5 to 51 fermions held together by softened gravity

N identical fermions move in the three-dimensional continuum at zero total momentum, with H = Σpᵢ²/2m + Σv(rᵢⱼ) over all pairs and v(r) = −erf(0.25r)/r. Units are ħ = m = 1. They have three spin states. Bound the bottom E of the spectrum when these hold 2 + 2 + 1, 3 + 3 + 2, 10 + 10 + 10 or 17 + 17 + 17 particles.

Bounds are rounded outwards (lower ones down, upper ones up), with each boson energy in the summary rounded up. Gaps come from the printed numbers.

Pairs. At zero total momentum H is the sum over pairs of ap² + v with a = 2/N (Hall–Post), so an even pair is above that operator's lowest even level, and an odd pair above its lowest odd one (0 if there is none). Even pairs outnumber odd ones by at most Σ(column − row) over the Young diagram whose columns are the spin populations.
Stars. H is also half the sum, over each choice of a central particle, of the others moving independently around it in ap² + v with a = 1/(N − 1) (Lévy-Leblond). They must fill its levels by Pauli's rule. Let Fₙ be the sum of the lowest n states; labels such as 1p count the levels within a partial wave. A spin state with n particles then contributes [(N − n)Fₙ + nFₙ₋₁]/2.
Upper bounds come from determinants of oscillator orbitals, the lowest being exp(−r²/2s), filled in the order x, y, z, xx, xy, xz, yy, …. With Q quanta, their internal kinetic energy is (Q + (3/2)(N − 1))/2s, and their potential energy is a sum of Talmi integrals Iₖ, the means of v in the densities r²ᵏ exp(−r²/2s). As v is concave in r², any tangent α + λr² lies above it, and that solvable problem bounds E from the same side (envelope theory).

N = 2 + 2 + 1. At a = 2/5 the even and odd levels are at least −0.1642 and −0.1055. The diagram gives 2, so at least 4 of the 10 pairs are odd, and E ≥ 6 × (−0.1642) + 4 × (−0.1055) ≥ −1.408. At a = 1/4 the lowest states are at or above −0.1845 (1s) and −0.1319 (1p ×3), so E ≥ 3 F₂ + 4 F₁ = 3 × (−0.3164) + 4 × (−0.1845) ≥ −1.688. The determinant has Q = 2 and ⟨H⟩ = 4/s + (23/4)I₀ + (7/2)I₁ + (3/4)I₂. At s = 7.55, I₀, I₁, … ≈ −0.202337, −0.169590, −0.146383, so ⟨H⟩ ≈ 0.52980 − 1.86679 and E ≤ −1.336. The tangent at r = 5.04 has α ≈ −0.2465 and λ ≈ 0.002478, so E ≤ 10α + 8√(10λ) ≤ −1.205.

N = 3 + 3 + 2. At a = 1/4 the even and odd levels are at least −0.1845 and −0.1319. The diagram gives 0, so at least 14 of the 28 pairs are odd, and E ≥ 14 × (−0.1845) + 14 × (−0.1319) ≥ −4.430. At a = 1/7 the lowest states are at or above −0.2052 (1s) and −0.1609 (1p ×3), so E ≥ 5 F₃ + 6 F₂ + F₁ = 5 × (−0.5270) + 6 × (−0.3661) + 1 × (−0.2052) ≥ −5.037. The determinant has Q = 5 and ⟨H⟩ = 7.75/s + 12I₀ + 12I₁ + 4I₂. At s = 5.41, I₀, I₁, … ≈ −0.21788, −0.18858, −0.16638, so ⟨H⟩ ≈ 1.433 − 5.543 and E ≤ −4.110. The tangent at r = 4.55 has α ≈ −0.2555 and λ ≈ 0.002868, so E ≤ 28α + 15.5√(16λ) ≤ −3.833.

N = 10 + 10 + 10. At a = 1/15 the even and odd levels are at least −0.2274 and −0.1942. The diagram gives −105, so at least 270 of the 435 pairs are odd, and E ≥ 165 × (−0.2274) + 270 × (−0.1942) ≥ −89.96. At a = 1/29 the lowest states are at or above −0.2419 (1s), −0.2167 (1p ×3), −0.1947 (2s) and −0.1929 (1d ×5), so E ≥ 30 F₁₀ + 15 F₉ = 30 × (−2.0512) + 15 × (−1.8583) ≥ −89.42. The determinant has Q = 45 and ⟨H⟩ = 44.25/s + (5835/64)I₀ + (3195/16)I₁ + (45/32)I₂ + (1575/16)I₃ + (2835/64)I₄. At s = 2.35, I₀, I₁, … ≈ −0.2480, −0.2292, −0.2130, −0.1990, −0.1867, so ⟨H⟩ ≈ 18.83 − 96.54 and E ≤ −77.71. The tangent at r = 3.6 has α ≈ −0.2693 and λ ≈ 0.003699, so E ≤ 435α + 88.5√(60λ) ≤ −75.45.

N = 17 + 17 + 17. At a = 2/51 the even and odd levels are at least −0.2394 and −0.2127. The diagram gives −357, so at least 816 of the 1275 pairs are odd, and E ≥ 459 × (−0.2394) + 816 × (−0.2127) ≥ −283.5. At a = 1/50 the lowest states are at or above −0.2510 (1s), −0.2312 (1p ×3), −0.2133 (2s), −0.2122 (1d ×5), −0.1959 (2p ×3) and −0.1940 (1f ×7), so E ≥ 51 F₁₇ + 25.5 F₁₆ = 51 × (−3.5826) + 25.5 × (−3.3886) ≥ −269.2. The determinant has Q = 108 and ⟨H⟩ = 91.5/s + ⟨V⟩. At s = 1.75, ⟨H⟩ ≈ 52.3 − 289.1 and E ≤ −236.8. The tangent at r = 3.41 has α ≈ −0.2714 and λ ≈ 0.003871, so E ≤ 1275α + 183√(102λ) ≤ −231.0.

Summary. The first bound puts every pair in the even level. The gap is between the best lower bound and the upper one, relative to the size of the lower bound.
N | no Pauli rule | parity | stars | upper bound | gap
2 + 2 + 1 | −1.642 | −1.408 | −1.688 | −1.336 | 5.1% (parity)
3 + 3 + 2 | −5.166 | −4.430 | −5.037 | −4.110 | 7.2% (parity)
10 + 10 + 10 | −98.92 | −89.96 | −89.42 | −77.71 | 13% (stars)
17 + 17 + 17 | −305.3 | −283.5 | −269.2 | −236.8 | 12% (stars)
Subtracting the energy of a Gaussian state of as many bosons proves that antisymmetry costs at least −1.408 + 1.633 = 0.225 for N = 5, −4.430 + 5.152 = 0.722 for N = 8, −89.42 + 98.88 = 9.46 for N = 30 and −269.2 + 305.0 = 35.8 for N = 51.